Ground state of 14 particles with the logarithmic repulsion −ln r on a prolate spheroid

14 identical classical particles lie on the spheroid ρ² + (z/3)² = 1 (ρ is the distance from the z axis). Each of the 91 pairs adds v = −ln r, with r the straight-line distance. Enclose the lowest energy E₀ over all configurations.

Bounds are rounded outwards (lower ones down, upper ones up). Gaps come from the printed bounds, and shares of the gap are rounded so that they add up.

The tangent in r² at r = 4.4 gives v ≥ −0.98161 − 0.025827r² (rounded outwards). All points lie in a ball of squared radius 9, so Σ_pairs r² ≤ 1764, and E₀ ≥ −134.9. A regular 14-gon at ρ = 1 has the distances 0.445, 0.868, 1.247, 1.564, 1.802, 1.95, 2. Unrounded, they give v = 0.810, 0.142, −0.221, −0.447, −0.589, −0.668, −0.693, so E₀ ≤ −18.4.

The best of 600 numerical descents (point group C2), with its particles grouped by place on the meridian, and with distances and energies from the unrounded positions:
particles | ρ | z | azimuths φ (°) | nearest r | Σv within
2 | 0.15 to 0.31 | 2.85 to 2.97 | 0 166 | 0.47 | 0.7551
1 | 0.571 | 2.463 | 279 | 0.757 | 0
1 | 0.656 | 2.265 | 63 | 0.925 | 0
1 | 0.858 | 1.543 | 181 | 1.426 | 0
1 | 0.933 | 1.082 | 334 | 1.576 | 0
1 | 0.997 | 0.247 | 92 | 1.837 | 0
1 | 0.997 | −0.247 | 239 | 1.837 | 0
1 | 0.933 | −1.082 | 358 | 1.576 | 0
1 | 0.858 | −1.543 | 150 | 1.426 | 0
1 | 0.656 | −2.265 | 269 | 0.925 | 0
1 | 0.571 | −2.463 | 52 | 0.757 | 0
2 | 0.15 to 0.31 | −2.97 to −2.85 | 166 332 | 0.47 | 0.7551
Pairs between rows add −84.5200. The total, verified and rounded up, gives E₀ ≤ −83.009.

Let K(x, x′) = Σ_m K_m(s, s′) cos m(φ − φ′), s being the place on the meridian. If each K_m is a positive semidefinite form in a few functions of s, then Σ_ij K, with i = j included, is a sum of squares. Subtracting it and sharing the one-body terms among the pairs gives E₀ ≥ 91 min [v − 2K(x, x′) + W(x) + W(x′)] with W = −K(x, x)/13. With functions adapted to the trial configuration above, a semidefinite program picks K at sampled positions, and the minimum is then bounded rigorously on small cells that cover all positions. Its dual, the relaxed optimum, is a pair distribution that no configuration need have. The table gives its (uncertified) particle count and mean z in zones cut midway between the rows above, omitting zones with under 0.01 and merging neighbours whose means nearly coincide. Gaps are relative to 14a|v′(a)| = 14.0, with a = 0.925 the median nearest distance.
functions for m = 0, 1, … | relaxed optimum | lower bound | gap | seconds
5 2 | 3.27 at 2.94, 1.51 at 2.11, 0.15 at 1.55, 1.42 at 1.06, 0.72 at 0.17, 0.65 at −0.25, 1.37 at −1.09, 0.12 at −1.61, 1.51 at −2.1, 3.28 at −2.94 | −89.76 | 48% | 7.4
7 4 1 | 2.73 at 2.95, 0.7 at 2.46, 0.56 at 2.13, 1.19 at 1.56, 0.83 at 1.14, 0.98 at 0.27, 0.98 at −0.26, 0.96 at −1.15, 1.06 at −1.56, 0.63 at −2.15, 0.66 at −2.47, 2.72 at −2.95 | −85.67 | 19% | 8.3
9 7 5 1 | 2.01 at 2.99, 1.08 at 2.51, 1.1 at 2.12, 1.01 at 1.52, 0.64 at 1.04, 1.19 at 0.4, 1.21 at −0.42, 0.65 at −1.12, 0.94 at −1.54, 1.04 at −2.11, 1.1 at −2.5, 2.03 at −2.99 | −84.04 | 7.4% | 8.2
13 10 9 6 3 | 1.8 at 2.96, 1.38 at 2.52, 0.85 at 2.11, 0.82 at 1.69, 1.26 at 1, 0.88 at 0.35, 0.9 at −0.35, 1.28 at −1.01, 0.77 at −1.69, 0.88 at −2.1, 1.42 at −2.53, 1.76 at −2.96 | −83.312 | 2.2% | 13
13 12 12 12 10 7 4 1 | 1.95 at 2.92, 1.24 at 2.5, 0.97 at 2.1, 0.74 at 1.6, 1.3 at 0.98, 0.86 at 0.26, 0.77 at −0.31, 1.29 at −1, 0.75 at −1.6, 0.97 at −2.11, 1.22 at −2.51, 1.94 at −2.92 | −83.247 | 1.7% | 22

Of the best kernel's gap of 0.238 (with shares from unrounded values), 21% is the trial's Σ_ij K, led by m = 0 (15%) and m = 1 (4%). Passing from sampled positions to whole cells loses 9%, and the rest is pairs above the minimum.

The number n of particles with |z| < 3 cos(7π/16) ≈ 0.585 is 2 in the trial and 1.55 in the best kernel's relaxed optimum. Adding up the table's zones by their means would give 1.63, but the cut runs through a zone. Once n is fixed, pairs with two, one or no particles there can have separate minima. For n = 2 a new kernel gives 1 × (−0.914182) + 24 × (−0.914309) + 66 × (−0.914926) ≥ −83.243. One more kernel is made for n = 0 to 1 together and one for n = 3 to 14 together (49 s in all), and each n takes the best bound from any kernel, the earlier ones included:
n | E, at least
0 | −83.238
1 | −83.244
2 | −83.243
3 | −83.230
4 | −83.192
5 | −83.158
6 | −83.127
7 | −83.099
8 | −83.074
9 | −83.051
10 | −83.032
11 | −83.016
12 to 14 | −83.003
Bounds above −83.009 rule out all but n = 0 to 11 for a ground state. In all, −83.244 ≤ E₀ ≤ −83.009, a gap of 1.7% against the tangent's 371%.